Raising a lower bound with T1 and T2 operators, a few at a time: one C–C σ bond and one C–N σ bond of the molecule CNC1C=C1

The molecule C₄H₇N (SMILES CNC1C=C1, with its heavy atoms numbered from the left). Bond lengths in Å: N–C3 1.44; C3–C4 1.51. We keep 4 electrons in 4 localized RHF/6-31G orbitals, and freeze the other 34. Filled in the mean field: 1 = σ(N–C3), 2 = σ(C3–C4). Empty: 3 = σ*(C3–C4), 4 = σ*(N–C3).

Let a_p and b_p remove an up and a down electron from orbital p, and E_pq = a_p†a_q + b_p†b_q. Then H = Σ h_pq E_pq + ½ Σ (pq|rs) (E_pq E_rs − δ_qr E_ps) is defined by these rounded integrals, with h_pq = h_qp and (pq|rs) = (qp|rs) = (rs|pq). Any others are set to zero. That can drop small repulsion integrals, apart from their mean field, which we add to h. With that and the rounding, this H is only a model of the active space. Energies are in millihartree.
h11 = −2325, h22 = −2053, h33 = −1275, h44 = −1314, h12 = −102, h13 = −31, h14 = 107, h23 = −182, h24 = 46, h34 = 61
(11|11) = 750, (11|22) = 378, (11|33) = 408, (11|44) = 676, (22|22) = 639, (22|33) = 596, (22|44) = 404, (33|33) = 604, (33|44) = 439, (44|44) = 665
(12|12) = 13, (13|13) = 17, (14|14) = 169, (23|23) = 150, (24|24) = 17, (34|34) = 27
(11|12) = 12, (11|13) = −11, (11|14) = 47, (11|23) = 99, (11|24) = −27, (11|34) = −8, (22|12) = 14, (22|13) = 28, (22|14) = −84, (22|23) = −4, (22|24) = −2, (22|34) = −11, (33|12) = 9, (33|13) = 19, (33|14) = −91, (33|23) = 10, (44|12) = 9, (44|13) = −10, (44|14) = 19, (44|23) = 108, (44|24) = −19
(12|13) = 12, (12|14) = −10, (12|23) = 13, (12|24) = −13, (12|34) = −15, (13|14) = −8, (13|23) = −5, (13|24) = −12, (13|34) = −18, (14|23) = −37, (14|24) = −4, (14|34) = −10, (23|24) = −9, (23|34) = 7, (24|34) = 18

E₀ is the lowest energy of this finite-basis H for N↑ = 2 up and N↓ = 2 down electrons. Write u_p = a_p†a_p and d_p = b_p†b_p for the occupations. ⟨H⟩ is linear in the moments, the expectation values of normal-ordered products, which make up the reduced density matrices (RDMs). As H is real, we can take the state to be real, so that a product and its adjoint have the same moment. We also average every state over exchanging up and down, so that ⟨d1⟩ = ⟨u1⟩ and so on. Minimizing ⟨H⟩ over all values of the moments that meet a chosen set of necessary conditions is a semidefinite program, and gives a lower bound (the variational 2-RDM method, or bootstrap).

The N-representability conditions that we impose are:
- Sum rules: ⟨(N↑ − 2)X⟩ = ⟨(N↓ − 2)X⟩ = 0, where X is 1, a_p†a_q or b_p†b_q.
- The square O†O has ⟨O†O⟩ ≥ 0 for every real combination O of the operators in a chosen basis, so that their moment matrix ⟨A†B⟩ is positive semidefinite. It has a block for each way of changing N↑ and N↓, up to exchanging them: a†a (with b†b and 1), a†b, aa, ba, a†a†, a†b†, a and a†. Complete blocks give the P (pair), Q (hole pair) and G (particle–hole) conditions.

For a cubic operator O, the three-body terms cancel in the anticommutator {O†, O} = O†O + OO†, which we take as its square. So ⟨{O†, O}⟩ ≥ 0 is one more condition on the same moments (Erdahl). Cubic operators in the basis get blocks of their own, with entries ⟨{A†, B}⟩. The blocks are a†aa (with b†ba) and b†aa, which if complete give the T2 condition, and aaa and baa, which give T1. As in the T2′ condition, block a†aa can also take linear operators L′ and L″, through ⟨(O + L′)†(O + L′) + (O + L″)(O + L″)†⟩ ≥ 0.

This H is small enough to diagonalize, so we do that first. To make a trial state, we take the main kets of the exact lowest state, and optimize and round their amplitudes. This trial state, which we don't normalize, gives an upper bound. In its kets, pq creates the singlet pair a_p†b_q† + a_q†b_p†, and pp creates a_p†b_p†.
ψ = 1000|11 22⟩ − 91|11 33⟩ − 82|22 44⟩ − 9|12 34⟩ + 8|14 23⟩ + 8|33 44⟩ + 7|11 34⟩ − 6|11 44⟩ − 6|22 33⟩ − 5|12 33⟩ + 5|22 34⟩ − 4|12 44⟩ − 2|13 22⟩ + |13 44⟩ − |24 33⟩
Its energy is U ≈ −5910.907, and its correlation energy, counted from its first ket, is 30. The orbitals hold 1.99, 1.98, 0.02 and 0.01 electrons. By the gap we mean U minus the lower bound, and by a gain or loss a rise or fall of the lower bound. We also use E₀ to judge our progress and decide when to stop.

We start with every linear and quadratic operator in the basis. The bound is then −5911.647.

At each step we look for single operators or small groups that would rule out the current minimizer, and shortlist them, mainly by cheap estimates that use ψ. We try each candidate by solving again, and keep the one that raises the bound most per operator. Those that we show or work through are picked afterwards: the winner, and a sample that favours large gains and violations. Choices are made before rounding, and ties or very near ties are broken arbitrarily. Gains, losses and computed bounds follow from the rounded gaps, so a very small gain or loss shows as zero. Moments, matrix entries, weights and other diagnostics are each rounded from unrounded values, so they can disagree in the last digits, or show as zero when small. Numbers are computed in floating point unless they are called proved. Proved bounds are rounded outwards, and the windows between them come from the printed numbers, as do percentages. By the minimizer we mean the optimal moments, taken near their analytic centre if they aren't unique.

The dual solution is a certificate: it writes ⟨H⟩ as the bound plus nonnegative terms, such as weighted squares. A term's slack is its value in ψ, so the slacks add up to the gap and show where the bound, or ψ, falls short. In a tight certificate, an operator's square can therefore have a large weight only if the operator nearly annihilates ψ. A certificate's split into squares isn't unique, so squares that we quote in different places can come from different splits. In tables, O combines the new operators, and perhaps some already in the basis, so that its square has a negative average at the minimizer.

Step 1. The gap is 0.740. We try 22 candidates, and show 7.
Slack in each block or other part of the certificate, leaving out any that rounds to zero: a†a 0.46, a†b 0.17, aa 0.01, ba 0.03, a†a† 0.01, a†b† 0.06.
Terms with most slack, taking at most one from each block: the square of u2 + d2 + u3 − 2 + … with weight 443 has 0.26; the square of a1†b4 − 0.77 a4†b4 − 0.7 a1†b1 + 0.65 a2†b3 + … with weight 217 has 0.13.
add | O | ⟨{O†, O}⟩ | in ψ | gain
a1†a3a2, b2†b1a3, b4†b3a3 | a1†a3a2 + 0.2 b4†b3a3 + 0.1 b2†b1a3 | −0.00058 | 0.00029 | 0.310
b1†a4a2, b2†a4a1, b2†a3a2 | b2†a4a1 + b2†a3a2 + 0.3 b1†a4a2 | −0.0013 | 0.00025 | 0.467
b4†a4a1 | b4†a4a1 | −0.000033 | 0.00023 | 0.004
b1a3a1, b2a4a1 | b2a4a1 − 0.2 b1a3a1 | −0.00030 | 0.00020 | 0.120
b1a3a1, b2a4a1, b2a3a2 | b2a4a1 + b2a3a2 − 0.3 b1a3a1 | −0.0013 | 0.00025 | 0.467
b3a3a1, b4a3a2, b3a4a2 | b4a3a2 + 0.8 b3a4a2 − 0.3 b3a3a1 | −0.0011 | 0.00032 | 0.183
b4a3a2 | b4a3a2 | −0.000033 | 0.00023 | 0.004
We keep b1†a4a2, b2†a4a1 and b2†a3a2. Since b1†a4a2 puts an electron into the nearly full σ(N–C3), and its adjoint puts an electron into the nearly full σ(C3–C4), both nearly annihilate ψ, and its square averages to only 0.015 there. The new certificate has b1†a4a2 in the square of b2†a3a2 + 0.95 b2†a4a1 + 0.2 b1†a4a2, with weight 649.

Step 2. The gap is 0.273. We try 23 candidates, and show 6.
Terms with most slack: the square of u3 + d3 + u2 − 1.99 + … with weight 208 has 0.06; the square of b3a2 − b2a3 + 0.58 b4a1 − 0.58 b1a4 + … with weight 59 has 0.036; the square of b2†a3a2 + 0.95 b2†a4a1 + 0.2 b1†a4a2 with weight 649 has 0.014.
For A = b1a4a3, B = b3a4a1 and C = b2a4a2,
⟨{A†, A}⟩ = 1 − ⟨u1⟩ − ⟨u3⟩ − ⟨u4⟩ + ⟨u1d3⟩ + ⟨u1d4⟩ + ⟨u3u4⟩ = 0.00003
⟨{A†, B}⟩ = ⟨a1†b3†b1a3⟩ = −0.00032, ⟨{B†, B}⟩ = 1 − ⟨u1⟩ − ⟨u3⟩ − ⟨u4⟩ + ⟨u1u4⟩ + ⟨u1d3⟩ + ⟨u3d4⟩ = 0.00026
⟨{A†, C}⟩ = ⟨a1†b3†b2a2⟩ = −0.0006, ⟨{B†, C}⟩ = ⟨a1†b3†b2a2⟩ = −0.0006, ⟨{C†, C}⟩ = 1 − 2⟨u2⟩ − ⟨u4⟩ + ⟨u2u4⟩ + ⟨u2d2⟩ + ⟨u2d4⟩ = 0.015
So O = A + 0.7B + 0.1C has ⟨{O†, O}⟩ = −0.00034, against 0.00012 in ψ.
Adding b3a4a1, b2a4a2 and b1a4a3 gains 0.009, though none of them helps alone.
Other candidates:
add | O | ⟨{O†, O}⟩ | in ψ | gain
b1†a3a1 | b1†a3a1 − 0.2 b1†a4a2 | −0.00015 | 0.000066 | 0.008
b3†a4a2 | b2†a4a1 + 0.9 b2†a3a2 + 0.2 b1†a4a2 − 0.07 b3†a4a2 | −0.000070 | 0.000057 | 0.022
b4†a4a3 | b4†a4a3 + 0.6 b2†a3a2 | −0.00025 | 0.000030 | 0.015
b3a4a1, b1a4a3 | b1a4a3 + 0.7 b3a4a1 | −0.00029 | 0.000056 | 0.007
b4a3a2, b2a4a3 | b2a4a3 − 0.7 b4a3a2 | −0.00030 | 0.000044 | 0.009
We keep b3†a4a2, which takes two electrons from σ(C3–C4) and σ*(N–C3) and puts one into σ*(C3–C4). Since b3†a4a2 takes an electron from the nearly empty σ*(N–C3), and its adjoint takes an electron from the nearly empty σ*(C3–C4), both nearly annihilate ψ, and its square averages to only 0.015 there. The new certificate has b3†a4a2 in the square of b2†a3a2 + 0.96 b2†a4a1 + 0.2 b1†a4a2 − 0.03 b3†a4a2, with weight 649, and its cross terms with b3†a4a2 supply 40 of the coefficient 52 of ⟨a1†b3†b2a2⟩ in ⟨H⟩.

Step 3. The gap is 0.251. We try 22 candidates, and show 10.
(a) The minimizer has ⟨u3d3⟩ = 0.00858 (0.00830 in ψ) and ⟨a1†a3†a4a2⟩ = 0.00314 (0.00284 in ψ; coefficient 88 in ⟨H⟩, counting every term with this moment). For A = b3†a3a1 and B = b3†a4a2,
⟨{A†, A}⟩ = ⟨u3⟩ + ⟨u1u3⟩ − ⟨u1d3⟩ − ⟨u3d3⟩ = 0.00048
⟨{A†, B}⟩ = ⟨a1†a3†a4a2⟩ = 0.00314, ⟨{B†, B}⟩ = ⟨u3⟩ + ⟨u2u4⟩ − ⟨u2d3⟩ − ⟨u3d4⟩ = 0.0146
So O = A − 0.2B has ⟨{O†, O}⟩ = −0.00019, against 0.00010 in ψ.
Adding b3†a3a1 gains 0.013.
(b) The minimizer has ⟨u3d4⟩ = 0.00081 (0.00050 in ψ) and ⟨u4d4⟩ = 0.00702 (0.00675 in ψ). For A = b4†a4a3 and B = b2†a3a2,
⟨{A†, A}⟩ = ⟨u4⟩ + ⟨u3u4⟩ − ⟨u3d4⟩ − ⟨u4d4⟩ = 0.00000
⟨{A†, B}⟩ = ⟨a2†b4†b2a4⟩ = −0.00034, ⟨{B†, B}⟩ = ⟨u2⟩ + ⟨u2u3⟩ − ⟨u2d2⟩ − ⟨u2d3⟩ = 0.0003
So O = A + 0.6B has ⟨{O†, O}⟩ = −0.00030, against 0.000030 in ψ.
Adding b4†a4a3 gains 0.019.
Gains from other candidates: b1†a3a1 → 0.010; b1†a3a2 → 0.000; b2†a2a1 and b4†a4a1 → 0.014; b3†a2a1 → 0.001; b4†a2a1 → 0.006; b4a2a1 and b2a4a1 → 0.010; b3a4a1, b3a3a2 and b1a4a3 → 0.016; b4a3a2 and b2a4a3 → 0.010.
We keep b4†a4a3, which takes two electrons from σ*(C3–C4) and σ*(N–C3) and puts one into σ*(N–C3). The new certificate has b4†a4a3 in the square of b4†a4a3 + 0.51 b2†a4a1 + 0.38 b2†a3a2 − 0.03 b3†a4a2 + …, with weight 60.

Step 4. The gap is 0.232. We try 23 candidates, and show 9.
(a) For A = b2a3a1 and B = b2a4a2,
⟨{A†, A}⟩ = 1 − ⟨u1⟩ − ⟨u2⟩ − ⟨u3⟩ + ⟨u1u3⟩ + ⟨u1d2⟩ + ⟨u2d3⟩ = 0.00039
⟨{A†, B}⟩ = ⟨a1†a3†a4a2⟩ = 0.00309, ⟨{B†, B}⟩ = 1 − 2⟨u2⟩ − ⟨u4⟩ + ⟨u2u4⟩ + ⟨u2d2⟩ + ⟨u2d4⟩ = 0.0147
So O = A − 0.2B has ⟨{O†, O}⟩ = −0.00026, against 0.000066 in ψ.
Adding b2a3a1 and b2a4a2 gains 0.025, though neither helps alone.
(b) The minimizer has ⟨a1†a3†a4a2⟩ = 0.00309 (0.00284 in ψ; coefficient 88 in ⟨H⟩). For A = b1†a3a1 and B = b1†a4a2,
⟨{A†, A}⟩ = ⟨u1⟩ + ⟨u1u3⟩ − ⟨u1d1⟩ − ⟨u1d3⟩ = 0.00039
⟨{A†, B}⟩ = ⟨a1†a3†a4a2⟩ = 0.00309, ⟨{B†, B}⟩ = ⟨u1⟩ − ⟨u1d2⟩ − ⟨u1d4⟩ + ⟨u2u4⟩ = 0.0147
So O = A − 0.2B has ⟨{O†, O}⟩ = −0.00026, against 0.000066 in ψ.
Adding b1†a3a1 gains 0.046.
(c) The minimizer has ⟨u2u4⟩ = 0.00674 (0.00694 in ψ). For A = b3a4a2, B = b4a4a1 and C = b3a3a1,
⟨{A†, A}⟩ = 1 − ⟨u2⟩ − ⟨u3⟩ − ⟨u4⟩ + ⟨u2u4⟩ + ⟨u2d3⟩ + ⟨u3d4⟩ = 0.00038
⟨{A†, B}⟩ = ⟨a1†b4†b3a2⟩ = 0.00004, ⟨{B†, B}⟩ = 1 − ⟨u1⟩ − 2⟨u4⟩ + ⟨u1u4⟩ + ⟨u1d4⟩ + ⟨u4d4⟩ = 0.0001
⟨{A†, C}⟩ = ⟨a1†a3†a4a2⟩ = 0.0031, ⟨{B†, C}⟩ = ⟨a3†b3†b4a4⟩ = 0.0012, ⟨{C†, C}⟩ = 1 − ⟨u1⟩ − 2⟨u3⟩ + ⟨u1u3⟩ + ⟨u1d3⟩ + ⟨u3d3⟩ = 0.015
So O = A + 0.5B − 0.2C has ⟨{O†, O}⟩ = −0.00044, against 0.000061 in ψ.
Adding b3a3a1, b4a4a1 and b3a4a2 gains 0.048, though none of them helps alone.
Gains from other candidates: b1†a3a2 → 0.000; b2†a2a1 → 0.002; b3†a3a1 → 0.024; b4†a4a1 → 0.001; b4†a3a2 → 0.000; b4a3a1, b3a3a2 and b4a4a2 → 0.034.
We keep b1†a3a1, which takes two electrons from σ(N–C3) and σ*(C3–C4) and puts one into σ(N–C3). The new certificate has b1†a3a1 in the square of b2†a4a1 − 0.98 b1†a3a1 + 0.81 b4†a4a3 + 0.05 b2†a3a2 + …, with weight 230, and its cross terms with b1†a3a1 supply 22 of the coefficient 26 of ⟨a1†b2†b1a2⟩ in ⟨H⟩.

Step 5. The gap is 0.186. We try 22 candidates.
Slack by part: a†a 0.104, a†b 0.016, aa 0.011, ba 0.024, a†a† 0.011, a†b† 0.011, b†aa 0.009.
Terms with most slack: the square of a1†a4 + b1†b4 − 0.91 u3 + 1.81 + … with weight 195 has 0.049; the square of b4a4 + b3a3 − 0.39 b4a1 − 0.39 b1a4 + … with weight 41 has 0.013; the square of a3a2 − 0.91 a4a1 − 0.15 a3a1 + 0.13 a4a2 + … with weight 292 has 0.011.
As a check, we then solve for each operator not yet in block b†aa, with these gains: b1†a2a1 → 0.001; b1†a4a1 → 0.001; b1†a3a2 → 0.001; b1†a4a3 → 0.001; b2†a2a1 → 0.002; b2†a3a1 → 0.001; b2†a4a2 → 0.000; b2†a4a3 → 0.001; b3†a2a1 → 0.012; b3†a3a1 → 0.005; b3†a4a1 → 0.008; b3†a3a2 → 0.002; b3†a4a3 → 0.002; b4†a2a1 → 0.004; b4†a3a1 → 0.001; b4†a4a1 → 0.002; b4†a3a2 → 0.001; b4†a4a2 → 0.001.
The best of these is also the best of our candidates. We keep b3†a2a1, which takes two electrons from σ(N–C3) and σ(C3–C4) and puts one into σ*(C3–C4).

Step 6. The gap is 0.174. We try 24 candidates, and show 9.
(a) For A = b3†a4a3 and B = b1†a4a1,
⟨{A†, A}⟩ = ⟨u3⟩ + ⟨u3u4⟩ − ⟨u3d3⟩ − ⟨u3d4⟩ = 0.00008
⟨{A†, B}⟩ = −⟨a1†b3†b1a3⟩ = 0.00027, ⟨{B†, B}⟩ = ⟨u1⟩ + ⟨u1u4⟩ − ⟨u1d1⟩ − ⟨u1d4⟩ = 0.00027
So O = A − 0.7B has ⟨{O†, O}⟩ = −0.00017, against 0.000040 in ψ.
Adding b1†a4a1 and b3†a4a3 gains 0.026, and separately they gain 0.016 and 0.015.
(b) For A = b3a2a1 and B = b1a3a2,
⟨{A†, A}⟩ = 1 − ⟨u1⟩ − ⟨u2⟩ − ⟨u3⟩ + ⟨u1u2⟩ + ⟨u1d3⟩ + ⟨u2d3⟩ = 0.00008
⟨{A†, B}⟩ = −⟨a1†b3†b1a3⟩ = 0.00027, ⟨{B†, B}⟩ = 1 − ⟨u1⟩ − ⟨u2⟩ − ⟨u3⟩ + ⟨u1d2⟩ + ⟨u1d3⟩ + ⟨u2u3⟩ = 0.00027
So O = A − 0.7B has ⟨{O†, O}⟩ = −0.00017, against 0.000040 in ψ.
Adding b3a2a1 and b1a3a2 gains 0.002, though neither helps alone.
(c) The minimizer has ⟨a1†a3†a4a2⟩ = 0.00306 (0.00284 in ψ; coefficient 88 in ⟨H⟩). For A = b1†a3a1, B = b1†a4a2, C = b2†a3a1 and D = b3†a2a1,
⟨{A†, A}⟩ = ⟨u1⟩ + ⟨u1u3⟩ − ⟨u1d1⟩ − ⟨u1d3⟩ = 0.000676
⟨{A†, B}⟩ = ⟨a1†a3†a4a2⟩ = 0.003060, ⟨{B†, B}⟩ = ⟨u1⟩ − ⟨u1d2⟩ − ⟨u1d4⟩ + ⟨u2u4⟩ = 0.01486
⟨{A†, C}⟩ = ⟨a1†a2⟩ − ⟨d1a1†a2⟩ − ⟨d3a1†a2⟩ = −0.00004, ⟨{B†, C}⟩ = 0, ⟨{C†, C}⟩ = ⟨u2⟩ + ⟨u1u3⟩ − ⟨u1d2⟩ − ⟨u2d3⟩ = 0.0149
⟨{A†, D}⟩ = −⟨a1†b2†b3a3⟩ = −0.0057, ⟨{B†, D}⟩ = ⟨a1†b1†b4a3⟩ = 0.0049, ⟨{C†, D}⟩ = −⟨a2†b2†b3a3⟩ = 0.091, ⟨{D†, D}⟩ = ⟨u3⟩ + ⟨u1u2⟩ − ⟨u1d3⟩ − ⟨u2d3⟩ = 0.98
So O = A − 0.2B − 0.1C + 0.015D has ⟨{O†, O}⟩ = −0.000050, against 0.0000076 in ψ.
Adding b2†a3a1 gains 0.037.
Gains from other candidates: b1†a2a1 and b3†a3a2 → 0.006; b3†a4a1 → 0.006; b4†a2a1 → 0.005; b4†a4a1 → 0.002; b4†a3a2 → 0.000; b4†a4a2 → 0.001.
We keep b2†a3a1, which takes two electrons from σ(N–C3) and σ*(C3–C4) and puts one into σ(C3–C4).

Step 7. The gap is 0.137. We try 23 candidates, and show 10.
(a) For A = b4†a4a3, B = b3†a4a1 and C = b1†a4a2,
⟨{A†, A}⟩ = ⟨u4⟩ + ⟨u3u4⟩ − ⟨u3d4⟩ − ⟨u4d4⟩ = 0.00009
⟨{A†, B}⟩ = −⟨a1†b4†b3a3⟩ = −0.00014, ⟨{B†, B}⟩ = ⟨u3⟩ + ⟨u1u4⟩ − ⟨u1d3⟩ − ⟨u3d4⟩ = 0.00015
⟨{A†, C}⟩ = −⟨a1†b3†b2a4⟩ = 0.00116, ⟨{B†, C}⟩ = −⟨a1†b1†b3a2⟩ = 0.0000, ⟨{C†, C}⟩ = ⟨u1⟩ − ⟨u1d2⟩ − ⟨u1d4⟩ + ⟨u2u4⟩ = 0.015
So O = A + 0.6B − 0.1C has ⟨{O†, O}⟩ = −0.00011, against 0.000049 in ψ.
Adding b3†a4a1 gains 0.010.
(b) The minimizer has ⟨u1a2†a4⟩ = 0.0011 (0.0000 in ψ; coefficient −68 in ⟨H⟩). For A = b2†a2a1, B = b2†a4a1 and C = b3†a4a2,
⟨{A†, A}⟩ = ⟨u2⟩ + ⟨u1u2⟩ − ⟨u1d2⟩ − ⟨u2d2⟩ = 0.00004
⟨{A†, B}⟩ = ⟨u1a2†a4⟩ − ⟨d2a2†a4⟩ = 0.00014, ⟨{B†, B}⟩ = ⟨u2⟩ + ⟨u1u4⟩ − ⟨u1d2⟩ − ⟨u2d4⟩ = 0.00014
⟨{A†, C}⟩ = ⟨a1†b3†b2a4⟩ = −0.0012, ⟨{B†, C}⟩ = −⟨a1†b3†b2a2⟩ = 0.0003, ⟨{C†, C}⟩ = ⟨u3⟩ + ⟨u2u4⟩ − ⟨u2d3⟩ − ⟨u3d4⟩ = 0.015
So O = A − 0.6B + 0.1C has ⟨{O†, O}⟩ = −0.00020, against 0.000060 in ψ.
Adding b2†a2a1 gains 0.019.
Gains from other candidates: b1†a2a1 → 0.002; b1†a3a2 → 0.016; b3†a3a1 → 0.006; b3†a4a3 → 0.012; b4†a4a1 → 0.004; b4†a3a2 → 0.002; b3a2a1 and b2a4a2 → 0.009; b3a3a1 and b2a4a3 → 0.009.
We keep b2†a2a1, which takes two electrons from σ(N–C3) and σ(C3–C4) and puts one into σ(C3–C4).

Step 8. The gap is 0.118. We try 23 candidates, and show 10.
Terms with most slack: the square of a1†a4 + b1†b4 − 0.4 u3 + 0.78 + … with weight 315 has 0.030; the square of a1†b4 + 0.66 a2†b3 + 0.14 a2†b2 − 0.14 a1†b1 + … with weight 278 has 0.009.
(a) The minimizer has ⟨d2a2†a3⟩ = 0.0014 (0.0000 in ψ; coefficient −16 in ⟨H⟩). For A = b2†a2a1, B = b1†a3a2, C = b3†a4a2 and D = b2†a3a1,
⟨{A†, A}⟩ = ⟨u2⟩ + ⟨u1u2⟩ − ⟨u1d2⟩ − ⟨u2d2⟩ = 0.000117
⟨{A†, B}⟩ = ⟨a1†b1†b3a2⟩ = −0.000053, ⟨{B†, B}⟩ = ⟨u1⟩ − ⟨u1d2⟩ − ⟨u1d3⟩ + ⟨u2u3⟩ = 0.00017
⟨{A†, C}⟩ = ⟨a1†b3†b2a4⟩ = −0.00130, ⟨{B†, C}⟩ = −⟨a1†b4†b3a3⟩ = −0.00010, ⟨{C†, C}⟩ = ⟨u3⟩ + ⟨u2u4⟩ − ⟨u2d3⟩ − ⟨u3d4⟩ = 0.0149
⟨{A†, D}⟩ = ⟨u1a2†a3⟩ − ⟨d2a2†a3⟩ = −0.00009, ⟨{B†, D}⟩ = −⟨a1†b1†b2a2⟩ = −0.00117, ⟨{C†, D}⟩ = 0, ⟨{D†, D}⟩ = ⟨u2⟩ + ⟨u1u3⟩ − ⟨u1d2⟩ − ⟨u2d3⟩ = 0.015
So O = A + 0.6B + 0.1C + 0.05D has ⟨{O†, O}⟩ = −0.000050, against 0.000035 in ψ.
Adding b1†a3a2 gains 0.017.
(b) For A = b4†a4a3, B = b3†a4a1 and C = b1†a4a2,
⟨{A†, A}⟩ = ⟨u4⟩ + ⟨u3u4⟩ − ⟨u3d4⟩ − ⟨u4d4⟩ = 0.000115
⟨{A†, B}⟩ = −⟨a1†b4†b3a3⟩ = −0.000096, ⟨{B†, B}⟩ = ⟨u3⟩ + ⟨u1u4⟩ − ⟨u1d3⟩ − ⟨u3d4⟩ = 0.00016
⟨{A†, C}⟩ = −⟨a1†b3†b2a4⟩ = 0.00130, ⟨{B†, C}⟩ = −⟨a1†b1†b3a2⟩ = 0.00005, ⟨{C†, C}⟩ = ⟨u1⟩ − ⟨u1d2⟩ − ⟨u1d4⟩ + ⟨u2u4⟩ = 0.0149
So O = A + 0.5B − 0.1C has ⟨{O†, O}⟩ = −0.000057, against 0.000036 in ψ.
Adding b3†a4a1 gains 0.011.
Gains from other candidates: b1†a4a1 → 0.010; b3†a3a1 → 0.003; b3†a4a1, b4†a3a1 and b4†a4a1 → 0.018; b3†a4a1, b4†a3a1 and b4†a4a2 → 0.020; b4†a2a1 → 0.008; b4†a4a1 → 0.003; b4†a4a2 → 0.001; b4a4a2 and b1a4a3 → 0.001.
We keep b1†a3a2, which takes two electrons from σ(C3–C4) and σ*(C3–C4) and puts one into σ(N–C3). The new certificate has b1†a3a2 in the square of b2†a4a1 − 0.34 b1†a3a1 − 0.21 b1†a3a2 − 0.03 b3†a4a2 + …, with weight 1335, and its cross terms with b1†a3a2 supply −17 of the coefficient −72 of ⟨a1†b4†b3a3⟩ in ⟨H⟩.

Step 9. The gap is 0.101. We try 23 candidates, and show 7.
add | O | ⟨{O†, O}⟩ | in ψ | gain
b1†a2a1 | b2†a4a1 + 0.9 b1†a2a1 − 0.7 b1†a3a1 − 0.5 b1†a3a2 + 0.2 b1†a4a2 | −0.00015 | 0.00015 | 0.007
b1†a2a1, b4†a3a1 | b1†a2a1 − 0.7 b1†a3a2 − 0.1 b2†a3a1 − 0.1 b4†a3a1 | −0.00015 | 0.000044 | 0.012
b1†a2a1, b4†a3a1, b4†a4a2 | b1†a2a1 − 0.8 b1†a3a2 + 0.3 b4†a4a2 − 0.1 b4†a3a1 − 0.08 b2†a3a1 | −0.00016 | 0.00010 | 0.025
b2†a4a2 | b2†a2a1 − 0.5 b2†a4a2 + 0.1 b2†a3a1 + 0.1 b3†a4a2 | −0.000025 | 0.000013 | 0.007
b3†a3a1 | b4†a4a3 + 0.6 b3†a3a1 − 0.1 b1†a4a2 − 0.1 b3†a4a2 | −0.000057 | 0.000045 | 0.003
b3†a3a2 | b4†a4a3 + 0.9 b2†a3a2 + 0.7 b3†a3a2 − 0.6 b1†a3a2 − 0.01 b3†a2a1 | −0.00010 | 0.00012 | 0.013
b2a3a2, b4a4a2, b1a4a3 | b1a4a3 + 0.4 b2a3a2 + 0.1 b4a4a2 | −0.000048 | 0.000023 | 0.002
We keep b3†a3a2, which takes two electrons from σ(C3–C4) and σ*(C3–C4) and puts one into σ*(C3–C4).

Step 10. The gap is 0.088. We try 23 candidates, and show 6.
Terms with most slack: the square of a1†a4 + b1†b4 − 0.55 a2†a3 − 0.55 b2†b3 + … with weight 279 has 0.030; the square of a1†b4 + 0.28 a2†b3 − 0.11 a1†b1 − 0.08 a4†b4 + … with weight 612 has 0.010.
add | O | ⟨{O†, O}⟩ | in ψ | gain
b1†a2a1 | b1†a2a1 − b1†a3a2 + 0.8 b3†a3a2 − 0.1 b2†a3a1 | −0.00013 | 0.00011 | 0.008
b2†a4a2 | b1†a3a2 − 0.9 b2†a4a2 − 0.6 b3†a3a2 + 0.27 b2†a3a1 | −0.000071 | 0.000080 | 0.005
b3†a4a3 | b3†a4a3 + 0.4 b3†a3a2 + 0.1 b2†a3a1 | −0.000043 | 0.000025 | 0.003
b3†a4a3, b4†a3a2, b4†a4a2 | b3†a4a3 + 0.5 b3†a3a2 + 0.4 b4†a3a2 + 0.2 b4†a4a2 + 0.1 b2†a3a1 | −0.00012 | 0.000025 | 0.010
b4†a3a1 | (no short one found with round coefficients and a sizeable violation) | – | – | 0.009
b4†a4a1 | b2†a4a1 − 0.9 b1†a3a1 + 0.6 b4†a4a1 + 0.25 b1†a4a2 | −0.00011 | 0.000060 | 0.002
We keep b4†a3a1, which takes two electrons from σ(N–C3) and σ*(C3–C4) and puts one into σ*(N–C3).

Step 11. The gap is 0.079. We try 22 candidates.
Slack by part: a†a 0.050, a†b 0.010, ba 0.004, a†b† 0.003, b†aa 0.012.
As a check, we then solve for each operator not yet in block b†aa, with these gains: b1†a2a1 → 0.007; b1†a4a1 → 0.005; b1†a4a3 → 0.004; b2†a4a2 → 0.004; b2†a4a3 → 0.017; b3†a3a1 → 0.001; b3†a4a1 → 0.014; b3†a4a3 → 0.004; b4†a2a1 → 0.003; b4†a4a1 → 0.001; b4†a3a2 → 0.001; b4†a4a2 → 0.003.
The best of these is also the best of our candidates. We keep b2†a4a3, which takes two electrons from σ*(C3–C4) and σ*(N–C3) and puts one into σ(C3–C4).

With 13 operators added, the bound is −5910.969 and the gap is 0.062. We stop here, because little is left to gain in this way.

Gains from completing one block: a†aa → 0.045; b†aa → 0.028; aaa → 0.000; baa → 0.028.
Completing every cubic block would leave a gap of 0.017.

Call an orbital full if it holds over 1.5 electrons in ψ, empty if under 0.5, and otherwise half-full. This is what the bound loses when a whole class of operators is taken out of the basis, leaving aside the constant and any linear operators:
takes electrons from | puts them into | operators | loss
empty, full | full | 6 | 0.526
full, full | full | 1 | 0.030
empty, empty | full | 1 | 0.017
full, full | empty | 1 | 0.093
empty, full | empty | 3 | 0.056
empty, empty | empty | 1 | 0.006

The sum-of-squares certificate for the conditions that we chose, rounded to rational numbers and verified in exact arithmetic, proves E₀ ≥ −5910.970. These are some of its main squares:
weight | operator | slack
785 | a1†b4 − 0.13 a1†b1 − 0.09 a2†b3 − 0.09 a4†b4 + … | 0.007
632 | b3a3 + 0.11 b4a3 + 0.11 b3a4 + 0.09 b2a2 + … | 0.003
301 | a1†a4 + 0.8 b1†b4 − 0.45 a2†a3 + 0.46 + … | 0.024
1419 | b2†a4a1 − 0.17 b1†a3a2 + 0.07 b1†a4a2 − 0.07 b2†a3a1 + … | 0.001
1244 | b1†a3a1 − 0.19 b1†a4a2 + 0.14 b1†a3a2 − 0.06 b2†a3a1 + … | 0.001
519 | b2†a3a2 + 0.66 b3†a3a2 + 0.1 b1†a4a2 + 0.07 b4†a3a1 + … | 0.001
To see why b3a3 and b2a2 go together, note that b3a3|11 33⟩ = b2a2|11 22⟩. These kets have amplitudes −91 and 1000 in ψ, so they cancel in b3a3 + 0.091 b2a2. Its square averages to 0.000088 in ψ, against 0.0083 for b3a3 alone.

With the trial state, we have proved −5910.970 ≤ E₀ ≤ −5910.906, a window of 0.064, or 0.21% of ψ's correlation energy. Our earlier diagonalization gave E₀ ≈ −5910.924, so the lower bound is off by 0.046 and the upper by 0.018.